A gap by homotopy, when a simple bound is too crude: one B=N bond of iminoborane with its N–B–H3 angle at 125°

Iminoborane (BH₂N, SMILES B=N), with its N–B–H3 angle set to 125°. Bond lengths in Å: B–N 1.24. We keep 4 electrons in 7 localized RHF/6-31G orbitals, and freeze the other 10. Filled in the mean field: 1 = σ(B–N), 2 = π(B–N). Empty: 3 = π*(B–N), 4 = σ*(B–N), 5 = outer p(N), 6 = outer sp(B), 7 = outer σ(B–N). Outer orbitals lie beyond the valence shells.
H = Σ h_pq E_pq + ½ Σ (pq|rs) (E_pq E_rs − δ_qr E_ps), where E_pq = a†_p↑ a_q↑ + a†_p↓ a_q↓. It is defined by its integrals rounded to whole millihartree, with h_pq = h_qp and (pq|rs) = (qp|rs) = (rs|pq). Only the (pq|pq) of at least 1 and the others of size 50 or more are shown.
h11 = −2855, h22 = −1985, h33 = −1498, h44 = −1198, h55 = −787, h66 = −749, h77 = −401, h14 = 277, h16 = 62, h17 = 127, h23 = 259, h25 = 299, h27 = −102, h34 = 90, h35 = −171, h37 = −68, h47 = −54, h57 = 147, h67 = −207
(11|11) = 793, (11|22) = 566, (11|33) = 503, (11|44) = 641, (11|55) = 488, (11|66) = 401, (11|77) = 410, (22|22) = 518, (22|33) = 460, (22|44) = 489, (22|55) = 465, (22|66) = 343, (22|77) = 365, (33|33) = 488, (33|44) = 476, (33|55) = 393, (33|66) = 346, (33|77) = 373, (44|44) = 573, (44|55) = 426, (44|66) = 373, (44|77) = 385, (55|55) = 465, (55|66) = 308, (55|77) = 321, (66|66) = 312, (66|77) = 304, (77|77) = 328
(12|12) = 82, (13|13) = 28, (14|14) = 127, (15|15) = 22, (16|16) = 35, (17|17) = 25, (23|23) = 133, (24|24) = 29, (25|25) = 76, (26|26) = 15, (27|27) = 25, (34|34) = 43, (35|35) = 63, (36|36) = 14, (37|37) = 34, (45|45) = 25, (46|46) = 58, (47|47) = 29, (56|56) = 16, (57|57) = 26, (67|67) = 23
(11|14) = −122, (11|17) = −63, (11|23) = −90, (11|25) = −120, (11|35) = 103, (11|46) = −151, (11|47) = 84, (22|14) = −82, (22|23) = −96, (22|25) = −85, (22|35) = 86, (22|46) = −87, (22|47) = 55, (33|25) = −82, (33|37) = 58, (33|46) = −87, (44|14) = −73, (44|17) = −53, (44|25) = −100, (44|35) = 73, (44|37) = 50, (44|46) = −123, (44|47) = 57, (55|14) = −95, (55|23) = −119, (55|25) = −69, (55|35) = 88, (55|46) = −65, (55|47) = 56, (66|46) = −53, (77|46) = −53
(14|23) = 95, (14|25) = 55, (14|35) = −66, (23|35) = −76, (25|35) = −55

The aim is a proved window on the lowest singlet level, starting from an operator below H whose levels can be written down. The exact low levels and their states were computed first, by diagonalization. No proof relies on them, but they were used to pose the problem, and help to choose where to start, which bounds to try or keep and when to stop. A ket such as |2ud0000⟩ is the normalized, spin-adapted configuration with those occupations n1, n2, …, where u and d are single electrons that raise and lower the running spin by ½ (Condon–Shortley phases, creators in orbital order). Numbers are shown rounded, so 0.00 need not be exactly zero, and bounds are rounded outwards. Any number whose inputs aren't all shown comes from unrounded values, and a list of the lowest or largest may stop within a tie.

Setting up
E₁ ≤ E₂ ≤ … are the levels of H on the 196 singlet configurations of 4 electrons.
Measure energies from ⟨2200000|H|2200000⟩ = 2h11 + 2h22 + (11|11) + (22|22) + 4(11|22) − 2(12|12) = −2·2855 − 2·1985 + 793 + 518 + 4·566 − 2·82 = −6269. The mean field of |2200000⟩, F_pq = h_pq + Σ_r n_r [(pq|rr) − ½(pr|rq)], has F11 = −1012, F22 = −417, F33 = 267, F44 = 906, F55 = 1021, F66 = 689, F77 = 1099, F35 = 149, F37 = 88, F45 = 66, F46 = −398, F47 = 190, F57 = 58 and F67 = −86, with the rest at most 52 in size.
The lowest diagonal energies:
  |2200000⟩ at 0
  ⟨2ud0000|H|2ud0000⟩ = F33 − F22 − (22|33) + 2(23|23) = 267 + 417 − 460 + 2·133 = 490 (π → π*)
  ⟨2u000d0|H|2u000d0⟩ = F66 − F22 − (22|66) + 2(26|26) = 689 + 417 − 343 + 2·15 = 793 (π → outer sp(B))
  ⟨2020000|H|2020000⟩ = 2F33 − 2F22 + (22|22) + (33|33) − 4(22|33) + 2(23|23) = 2·267 + 2·417 + 518 + 488 − 4·460 + 2·133 = 800 (π² → π*²)

A trial state for E₁
Let ψ be the normalized lowest state in a trial space of selected configurations, with the mean μ (an upper bound), the residual r = (H − μ)ψ and the variance σ² = |r|². Select |2200000⟩. Then μ = 0.0 and σ² = 102000. Adding a configuration f, with residual r and Δ = H_ff − μ, should lower μ by the second-order gain √(Δ²/4 + r²) − Δ/2 ≈ r²/Δ. Each addition cancels its share of σ², but brings new residuals.
Candidates to add:
  |2020000⟩: r = 133, Δ = 800, gain 22, share 17%
  |20u0d00⟩: r = 62.2, Δ = 1455, gain 2.7, share 4%
  |2000200⟩: r = 76, Δ = 2151, gain 2.7, share 6%
  |uudd000⟩ (σ π → π* σ*): r = 123, Δ = 1901.5, gain 7.9, share 15%
  |udud000⟩: r = −119, Δ = 1834.5, gain 7.7, share 14%
  |uu0dd00⟩: r = −68, Δ = 2539, gain 1.8, share 4.5%
  |ud0ud00⟩: r = −71, Δ = 2499, gain 2.0, share 5%
  |0202000⟩ (σ² → σ*²): r = 127, Δ = 2892, gain 5.6, share 16%
Add all but |20u0d00⟩ and |uu0dd00⟩, the best six of these for μ. Then μ = −41.1 and σ² = 21400. Choosing by gain gives μ = −40.6, σ² = 23900. If the first level is E and the second is at least β > μ, then ⟨(H − E)(H − β)⟩ ≥ 0 gives Temple's bound E ≥ μ − σ²/(β − μ), whose last term is the loss.

Dropping every square
For any occupations ν, put ρ_pp = n_p − ν_p and, for p < q, ρ_pq = E_pq + E_qp. With a and b running over these pairs, H = c + Σ u_a ρ_a + W, where W = ½ Σ (a|b) ρ_a ρ_b and u_pq = h_pq + Σ_r [ν_r (pq|rr) − ½(pr|rq)]. Any part of W with a positive definite matrix is a sum of squares and can be dropped, as in Onsager's argument.
Take ν from |2200000⟩, so that u_pq = F_pq + ½ Σ_r (ν_r − 1)(pr|rq):
  u11 = −1012 + ½(793 + 82 − 28 − 127 − 22 − 35 − 25) = −693
  u22 = −417 + ½(82 + 518 − 133 − 29 − 76 − 15 − 25) = −256
  u33 = 267 + ½(28 + 133 − 488 − 43 − 63 − 14 − 34) = 26.5
  u44 = 906 + ½(127 + 29 − 43 − 573 − 25 − 58 − 29) = 620
  u55 = 1021 + ½(22 + 76 − 63 − 25 − 465 − 16 − 26) = 772.5
  u66 = 689 + ½(35 + 15 − 14 − 58 − 16 − 312 − 23) = 502.5
  u77 = 1099 + ½(25 + 25 − 34 − 29 − 26 − 23 − 328) = 904
  u12 = 0 + ½(15 + 10 + 13 − 3 − 5 + 5 + 6) = 20.5
  u14 = 0 + ½(−122 − 9 + 4 + 73 + 16 − 24 + 7) = −27.5
  u23 = 1 + ½(−18 − 96 + 7 − 4 + 55 − 6 − 14) = −37
  u35 = 149 + ½(14 + 44 − 43 − 18 − 88 − 1 + 7) = 106.5
  u36 = 47 + ½(3 + 4 − 19 − 9 − 11 − 8 − 14) = 20
  u37 = 88 + ½(−1 + 9 − 58 + 1 + 2 + 1 − 32) = 49
  u46 = −398 + ½(−40 − 3 + 9 + 123 − 3 + 53 − 1) = −329
  u47 = 190 + ½(29 + 5 + 1 − 57 − 15 + 13 − 17) = 169.5
  u13 = 6, u15 = −8, u16 = −11.5, u17 = 17, u24 = −5.5, u25 = 20.5, u26 = 2, u27 = −4.5, u34 = 36.5, u45 = 61, u56 = 49.5, u57 = 76, u67 = −104.5
There W has the mean ½ Σ (pq|pq)⟨ρ_pq²⟩ = 28 + 127 + 22 + 35 + 25 + 133 + 29 + 76 + 15 + 25 = 515, so c = −515. The rounded matrix (a|b) is positive definite, by an exact check, once 1.5 is added to each (pq|pq) with p < q. As ρ_pq² ≤ 4, this shows that W ≥ −½·1.5·4·21 = −63. That leaves the one-electron operator 1320 + Σ u_pq E_pq. Rotating the orbitals to diagonalize u turns its diagonal into −695.2, −260.9, 12.1, 682.3, 803.8, 219.1 and 1115.3. The lowest fillings in this sector:
  2200000, one singlet: 1320 − 2·695.2 − 2·260.9 = −592.2
  2110000, one singlet: −592.2 + 260.9 + 12.1 = −319.2
  2100010, one singlet: −592.2 + 260.9 + 219.1 = −112.2
  2020000, one singlet: −592.2 + 2·260.88 + 2·12.08 = −46.3
  1210000, one singlet: −592.2 + 695.2 + 12.1 = 115.1
  2010010, one singlet: −592.2 + 2·260.88 + 12.08 + 219.1 = 160.7
  1200010, one singlet: −592.2 + 695.2 + 219.1 = 322.1
So E₁ ≥ −593, E₂ ≥ −320, E₅ ≥ 115 and E₆ ≥ 160. With β = −320, which isn't above μ, there's no bound yet.

Putting the squares back gradually
Call that one-electron operator B. As V = H − B ≥ 0, every level of H(s) = B + sV rises with s. So start from a level of B that is high enough, and raise s, so that the level below rises towards it. A lower bound on that level there holds for all larger s, which leaves one level fewer to follow (Goerisch's and Plum's homotopy).
The eigenvalues θ₁ ≤ θ₂ ≤ … of H in a trial space of selected configurations (Ritz values) bound the levels from above. Their unit vectors φ_k, with the largest coefficient positive, have residuals r_k = (H − θ_k)φ_k outside that space. Lehmann's bound is Temple's for m states at once. If level m + 1 is at least β > θ_m, then levels 1 to m are at least the eigenvalues, in order, of the matrix L_kl = θ_k δ_kl − r_k·r_l/√((β − θ_k)(β − θ_l)). For every s, select the 146 configurations with at most three electrons moved from |2200000⟩. Each bound is L's top eigenvalue. At each stage, scan all the remaining s up to 1, in steps of 0.02, and take the one with the highest bound plus 15s, which favours long steps. The rows show that s, up to two others near it and the one nearest the estimate. The homotopy was run from each of B's levels 3 to 8, in each of two trial spaces. The run below was picked, among those of at most four stages that raise s at least twice, for a wide gap at a low cost. A run with more stages reached β = 102 (computed).
At s = 0, θ₅ = 115 belongs to 0.97|u2d0000⟩ − 0.14|ud20000⟩ + …, in which ⟨V⟩ = 752. So it should reach β = 160 near s = 45/752 = 0.06. From the scan:
  s = 0: θ₅ = 115.1, L55 = 115.1 − 0.0760/44.9 = 115.1, level 5 ≥ 115
  s = 0.06: θ₅ = 159.7, L55 = 159.665 − 0.730/0.335 = 157.5, level 5 ≥ 157
  s = 0.1: θ₅ = 188.8, too far
Take s = 0.06, so E₅ ≥ 157.
At s = 0.06, θ₄ = −0.2 belongs to 0.95|2020000⟩ − 0.16|20u0d00⟩ + …, in which ⟨V⟩ = 771. So it should reach β = 157 near s = 0.06 + 157/771 = 0.26. From the scan:
  s = 0.1: θ₄ = 30.8, L44 = 30.76 − 217/126 = 29.0, level 4 ≥ 29
  s = 0.2: θ₄ = 108.7, L44 = 108.7 − 846/48.3 = 91.2, level 4 ≥ 91
  s = 0.22: θ₄ = 124.4, L44 = 124.4 − 1010/32.6 = 93.4, level 4 ≥ 93
  s = 0.26: θ₄ = 155.8, L44 = 155.826 − 1376/1.174 = −1016, the other entries lift the top eigenvalue to 54.4, level 4 ≥ 54
Take s = 0.22, so E₄ ≥ 93.
At s = 0.22, θ₃ = 30 belongs to 0.74|2u000d0⟩ + 0.64|2u0d000⟩ + …, in which ⟨V⟩ = 620. So it should reach β = 93 near s = 0.22 + 63/620 = 0.32. From the scan:
  s = 0.22: θ₃ = 29.8, L33 = 29.8 − 3.26/63.2 = 29.7, level 3 ≥ 29
  s = 0.26: θ₃ = 54.4, L33 = 54.4 − 5.66/38.6 = 54.3, level 3 ≥ 54
  s = 0.32: θ₃ = 90.8, L33 = 90.7715 − 17.33/2.2285 = 82.99, level 3 ≥ 82
Take s = 0.32, so E₃ ≥ 82.
At s = 0.32, θ₂ = −74 belongs to 0.97|2ud0000⟩ − 0.13|2u000d0⟩ + …, in which ⟨V⟩ = 712. So it should reach β = 82 near s = 0.32 + 156/712 = 0.54. From the scan:
  s = 0.5: θ₂ = 49.1, L22 = 49.1 − 245/32.9 = 41.7, level 2 ≥ 41
  s = 0.52: θ₂ = 62.3, L22 = 62.3 − 299/19.7 = 47.1, level 2 ≥ 47
  s = 0.54: θ₂ = 75.4, L22 = 75.36 − 360.3/6.64 = 21.1, level 2 ≥ 21
Take s = 0.52, so E₂ ≥ 47.

Closing the window on E₁
With β = 47, E₁ ≥ −41.1 − 21400/88.1 = −285. From here, aim for a window of at most 10 on E₁.

Improving the trial state for E₁
The largest |r| are 51 on |uu0dd00⟩, 41 on |20u0d00⟩ and 38 on |020u0d0⟩. Totals above each cut:
  above 20: 16 configurations, gain 6.7, share 75%
  above 10: 33 configurations, gain 8.9, share 93%
  above 5: 57 configurations, gain 9.3, share 98%
  above 3: 79 configurations, gain 9.5, share 99.5%
This step's goal is to bring the window on E₁ below 9.2. Of the cuts on |r| that were tried (50, 30, 20, 10 and 5), take the highest that meets the goal. Add all above 5, and then any whose new residuals are above it, which takes the trial space from seven to 72 configurations. Then μ = −50.1 and σ² = 445. So E₁ ≥ −50.13 − 445/97.1 = −54.8.

Result
So E₁ lies in [−54.8, −50.1], a window of 4.7. Diagonalization gives E₁ = −50.27 and E₂ = 353 (computed).

A second case: one B–N π bond and one N–H σ bond of iminoborane with its B–N bond stretched to 1.45 Å

Iminoborane (BH₂N, SMILES B=N), with its B–N bond stretched from 1.24 to 1.45 Å. Bond lengths in Å: N–H4 0.99. We keep 4 electrons in 4 localized RHF/6-31G* orbitals, and freeze the other 10. Filled in the mean field: 1 = σ(N–H4), 2 = π(B–N). Empty: 3 = π*(B–N), 4 = σ*(N–H4).
Now H has these integrals:
h11 = −2580, h22 = −1827, h33 = −1186, h44 = −1426, h14 = −268, h23 = 388
(11|11) = 780, (11|22) = 488, (11|33) = 347, (11|44) = 693, (22|22) = 521, (22|33) = 414, (22|44) = 439, (33|33) = 449, (33|44) = 317, (44|44) = 691
(12|12) = 43, (13|13) = 23, (14|14) = 165, (23|23) = 111, (24|24) = 18, (34|34) = 11
(11|14) = 71, (11|23) = −157, (22|14) = 110, (22|23) = −105, (33|14) = 74, (33|23) = 6, (44|14) = 7, (44|23) = −135
(12|13) = −30, (12|24) = 23, (12|34) = −19, (13|24) = −17, (13|34) = 14, (14|23) = −51, (24|34) = −14

The aim is a proved window on the lowest singlet level of one symmetry, starting from an operator below H whose levels can be written down. Again the exact levels and states were used to pose the problem, and help to choose the symmetry, where to start, which bounds to try or keep and when to stop.

Setting up
Every term of H conserves the parity of n2 + n3. E₁ ≤ E₂ ≤ … are the levels of H on the 12 singlet configurations of 4 electrons with n2 + n3 even.
Measure energies from ⟨2200|H|2200⟩ = 2h11 + 2h22 + (11|11) + (22|22) + 4(11|22) − 2(12|12) = −2·2580 − 2·1827 + 780 + 521 + 4·488 − 2·43 = −5647. The mean field of |2200⟩ has F11 = −867, F22 = −373, F33 = 202 and F44 = 655, with the rest at most 1 in size.
The lowest diagonal energies:
  |2200⟩ at 0
  ⟨2ud0|H|2ud0⟩ = F33 − F22 − (22|33) + 2(23|23) = 202 + 373 − 414 + 2·111 = 383 (π → π*)
  ⟨2020|H|2020⟩ = 2F33 − 2F22 + (22|22) + (33|33) − 4(22|33) + 2(23|23) = 2·202 + 2·373 + 521 + 449 − 4·414 + 2·111 = 686 (π² → π*²)
  ⟨u20d|H|u20d⟩ = F44 − F11 − (11|44) + 2(14|14) = 655 + 867 − 693 + 2·165 = 1159 (σ → σ*)
  |udud⟩ at 1221.5, |uudd⟩ at 1430.5

A trial state for E₁
Select |2200⟩. Then μ = 0.0 and σ² = 48500.
Candidates to add:
  |2020⟩: r = 111, Δ = 686, gain 18, share 25%
  |uudd⟩: r = −59, Δ = 1430.5, gain 2.4, share 7%
  |udud⟩ (σ π → π* σ*): r = 68, Δ = 1221.5, gain 3.8, share 10%
  |0202⟩ (σ² → σ*²): r = 165, Δ = 2073, gain 13, share 56%
Add |2020⟩ and |0202⟩, the best two of these for μ. Then μ = −30.1 and σ² = 7930.

Dropping every square
Take ν from |2200⟩, so that u_pq = F_pq + ½ Σ_r (ν_r − 1)(pr|rq):
  u11 = −867 + ½(780 + 43 − 23 − 165) = −549.5
  u22 = −373 + ½(43 + 521 − 111 − 18) = −155.5
  u33 = 202 + ½(23 + 111 − 449 − 11) = 39
  u44 = 655 + ½(165 + 18 − 11 − 691) = 395.5
  u14 = 0 + ½(71 + 23 − 14 − 7) = 36.5
  u23 = −1 + ½(−30 − 105 − 6 + 14) = −64.5
There W has the mean ½ Σ (pq|pq)⟨ρ_pq²⟩ = 23 + 165 + 111 + 18 = 317, so c = −317. The matrix (a|b) is positive definite, by an exact check, so W ≥ 0. That leaves the one-electron operator 1093 + Σ u_pq E_pq. Rotating the orbitals within each symmetry to diagonalize u turns its diagonal into −550.9, −174.9, 58.4 and 396.9. The lowest fillings in this sector:
  2200, one singlet: 1093 − 2·550.9 − 2·174.95 = −358.7
  2110, one singlet: −358.7 + 174.95 + 58.45 = −125.3
  2020, one singlet: −358.7 + 2·174.95 + 2·58.45 = 108.1
  1201, one singlet: −358.7 + 550.9 + 396.9 = 589.1
  2002, one singlet: −358.7 + 2·174.95 + 2·396.9 = 785.0
So E₁ ≥ −359, E₂ ≥ −126, E₃ ≥ 108 and E₄ ≥ 589. With β = −126, which isn't above μ, there's no bound yet.

Putting the squares back gradually
For every s, select the 11 configurations with at most three electrons moved from |2200⟩. The homotopy was run from each of B's levels 3 to 8, in each of two trial spaces. The run below was picked, among those of at most four stages that raise s at least twice, for a wide gap at a low cost. A run with more stages reached β = 284 (computed).
At s = 0, θ₃ = 108 belongs to 0.92|2020⟩ − 0.39|2ud0⟩ + …, in which ⟨V⟩ = 438. So it should reach β = 589 near s = 481/438 = 1.10. From the scan:
  s = 0.58: θ₃ = 437.6, L33 = 437.59 − 7653/151.4 = 387.0, level 3 ≥ 387
  s = 0.64: θ₃ = 479.1, L33 = 479.1 − 8860/109.9 = 398.5, the other entries lift the top eigenvalue to 399.2, level 3 ≥ 399
  s = 0.66: θ₃ = 493.1, L33 = 493.1 − 9250/95.9 = 396.6, the other entries lift the top eigenvalue to 397.6, level 3 ≥ 397
  s = 1: θ₃ = 738.2, too far
Take s = 0.64, so E₃ ≥ 399.
At s = 0.64, θ₂ = 182 belongs to 0.97|2ud0⟩ − 0.19|2020⟩ + …, in which ⟨V⟩ = 369. So it should reach β = 399 near s = 0.64 + 217/369 = 1.23. From the scan:
  s = 0.96: θ₂ = 291.2, L22 = 291.17 − 4360/107.8 = 250.7, the other entries lift the top eigenvalue to 251.1, level 2 ≥ 251
  s = 0.98: θ₂ = 297.5, L22 = 297.54 − 4706/101.5 = 251.2, level 2 ≥ 251
  s = 1: θ₂ = 303.9, L22 = 303.9 − 5060/95.1 = 250.7, the other entries lift the top eigenvalue to 251.3, level 2 ≥ 251
Take s = 0.98, so E₂ ≥ 251.

Closing the window on E₁
With β = 251, E₁ ≥ −30.1 − 7930/281 = −58.4. From here, aim for a window of at most 1 on E₁.

Improving the trial state for E₁
The largest |r| are 64 on |udud⟩, 38 on |uudd⟩ and 34 on |0022⟩. Totals above each cut:
  above 30: three configurations, gain 4.6, share 84%
  above 20: four configurations, gain 6.2, share 92%
  above 10: seven configurations, gain 6.5, share 99.3%
  above 2: nine configurations, gain 6.5, share 100%
This step's goal is to bring the window on E₁ below 0.92. Of the cuts on |r| that were tried (50, 30, 20 and 10), take the highest that meets the goal. Add all above 10, which takes the trial space from three to 10 configurations. Then μ = −36.733 and σ² = 45.4. So E₁ ≥ −36.7333 − 45.4/287.7 = −36.892.

Result
So E₁ lies in [−36.892, −36.733], a window of 0.159. Diagonalization gives E₁ = −36.7541 and E₂ = 302 (computed).